Excited levels of the Cornell potential for bottom–charm mesons, bounded by tangent power laws

In the continuum in three dimensions, H = −0.4∇² + V(r), in GeV and GeV⁻¹, for a reduced mass of 1.25, with V(r) = −0.6/r + 0.15r. A level (n,ℓ) has n radial nodes and angular momentum ℓ. Bound (0,5), (1,4), (2,2), (1,5), (0,8), (3,4), (6,0), (8,1) and (0,20), with errors relative to each level's kinetic energy.

Bounds are rounded outwards (lower ones down, upper ones up). Errors and gaps come from the printed numbers.

Here V′ = 0.6/r² + 0.15 is positive, and V″ = −1.2/r³. If V is a convex function of h(r), each tangent c + a h lies below V and bounds every level from below, by min–max. Concavity gives upper bounds. Any contact radius t is valid. The tables round the best t, and give the tangent's a and c, the level in the potential a h, and the bound that results. Errors are measured from the middle of the node count's intervals, in the last table.

For h = −1/r, rV″ + 2V′ = 0.3 is positive, so V is convex in h. Then a = 0.6 + 0.15t² and c = 0.3t. The Coulomb levels give E ≥ c − 0.625a²/N², with N = n + ℓ + 1. This is best where t³V′ = 0.6t + 0.15t³ equals 0.8N².
level | N | t | a | c | level of a h | lower | error
(0,5) | 6 | 5.5 | 5.1375 | 1.6500 | −0.4582 | 1.191 | 11%
(1,4) | 6 | 5.5 | 5.1375 | 1.6500 | −0.4582 | 1.191 | 30%
(2,2) | 5 | 4.8 | 4.056 | 1.4400 | −0.4113 | 1.028 | 52%
(1,5) | 7 | 6.2 | 6.366 | 1.8600 | −0.5169 | 1.343 | 26%
(0,8) | 9 | 7.4 | 8.814 | 2.2200 | −0.5994 | 1.620 | 7.6%
(3,4) | 8 | 6.8 | 7.536 | 2.0400 | −0.5546 | 1.485 | 49%
(6,0) | 7 | 6.2 | 6.366 | 1.8600 | −0.5169 | 1.343 | 82%
(8,1) | 10 | 7.9 | 9.9615 | 2.3700 | −0.6202 | 1.749 | 82%
(0,20) | 21 | 13.2 | 26.736 | 3.9600 | −1.0131 | 2.946 | 3.5%

For h = r², rV″ − V′ = −1.8/r² − 0.15 is negative, so V is concave in h. Then a = 0.3/t³ + 0.075/t and c = 0.075t − 0.9/t. The oscillator gives E ≤ c + M√(0.4a), with M = 4n + 2ℓ + 3. This is best where t³V′ = 0.6t + 0.15t³ equals 0.2M².
level | M | t | a | c | level of a h | upper | error
(0,5) | 13 | 5.9 | 0.014173 | 0.2900 | 0.9788 | 1.269 | 5.2%
(1,4) | 15 | 6.5 | 0.012631 | 0.3490 | 1.0662 | 1.416 | 13%
(2,2) | 15 | 6.5 | 0.012631 | 0.3490 | 1.0662 | 1.416 | 23%
(1,5) | 17 | 7.1 | 0.011402 | 0.4057 | 1.1481 | 1.554 | 11%
(0,8) | 19 | 7.7 | 0.010397 | 0.4606 | 1.2253 | 1.686 | 3.3%
(3,4) | 23 | 8.8 | 0.0089630 | 0.5577 | 1.3772 | 1.935 | 18%
(6,0) | 27 | 9.8 | 0.0079718 | 0.6432 | 1.5247 | 2.168 | 29%
(8,1) | 37 | 12.1 | 0.0063677 | 0.8331 | 1.8673 | 2.701 | 24%
(0,20) | 43 | 13.4 | 0.0057217 | 0.9378 | 2.0571 | 2.995 | 1.3%

For h = r, V″ = −1.2/r³ is negative, so V is concave in h. Then a = 0.6/t² + 0.15 and c = −1.2/t. By scaling, E ≤ c + 0.4ε(2.5a)^(2/3), where ε is a node-count bound for −∇² + r.
level | ε | t | a | c | level of a h | upper | error
(0,5) | 6.4931 | 5.8 | 0.167836 | −0.20690 | 1.45567 | 1.2488 | 1.1%
(1,4) | 6.9993 | 6.3 | 0.16512 | −0.1905 | 1.5522 | 1.362 | 3.0%
(2,2) | 6.8689 | 6.1 | 0.16612 | −0.1967 | 1.5294 | 1.333 | 6.7%
(1,5) | 7.637 | 6.9 | 0.16260 | −0.1739 | 1.6763 | 1.503 | 2.2%
(0,8) | 8.3982 | 7.6 | 0.160388 | −0.15789 | 1.82664 | 1.6688 | 0.43%
(3,4) | 9.1684 | 8.3 | 0.15871 | −0.1446 | 1.9802 | 1.836 | 3.3%
(6,0) | 10.041 | 9.1 | 0.157246 | −0.1319 | 2.1553 | 2.024 | 9.5%
(8,1) | 12.4 | 11.3 | 0.15470 | −0.1062 | 2.6329 | 2.527 | 4.9%
(0,20) | 14.553 | 13.4 | 0.1533415 | −0.089552 | 3.071937 | 2.98239 | 0.080%

A validated node count gives the true levels. They are shown with the gap between the best bounds above, the uncertified kinetic energy and mean radius, and the local power 1 + rV″/V′ there:
level | E between | envelope gap | ⟨T⟩ | ⟨r⟩ | power
(0,5) | 1.24361 and 1.24362 | 12% | 0.487 | 5.77 | 0.79
(1,4) | 1.3465 and 1.3466 | 33% | 0.523 | 6.23 | 0.81
(2,2) | 1.2981 and 1.2982 | 58% | 0.522 | 6.07 | 0.80
(1,5) | 1.4908 and 1.4909 | 28% | 0.563 | 6.85 | 0.84
(0,8) | 1.66616 and 1.66617 | 8.0% | 0.610 | 7.59 | 0.87
(3,4) | 1.8142 and 1.8143 | 53% | 0.668 | 8.27 | 0.89
(6,0) | 1.9537 and 1.9538 | 92% | 0.742 | 8.99 | 0.91
(8,1) | 2.4830 and 2.4831 | 87% | 0.893 | 11.3 | 0.94
(0,20) | 2.981574 and 2.981575 | 3.6% | 1.02 | 13.4 | 0.96

Of the eight steps between these levels in order of energy, the envelopes prove (1,5) < (0,8) and (8,1) < (0,20). Convexity in −1/r itself (Baumgartner–Grosse–Martin) puts (1,4) above (0,5), in fact by 0.10. Concavity in r² puts (2,2) below (1,4), in fact by 0.048.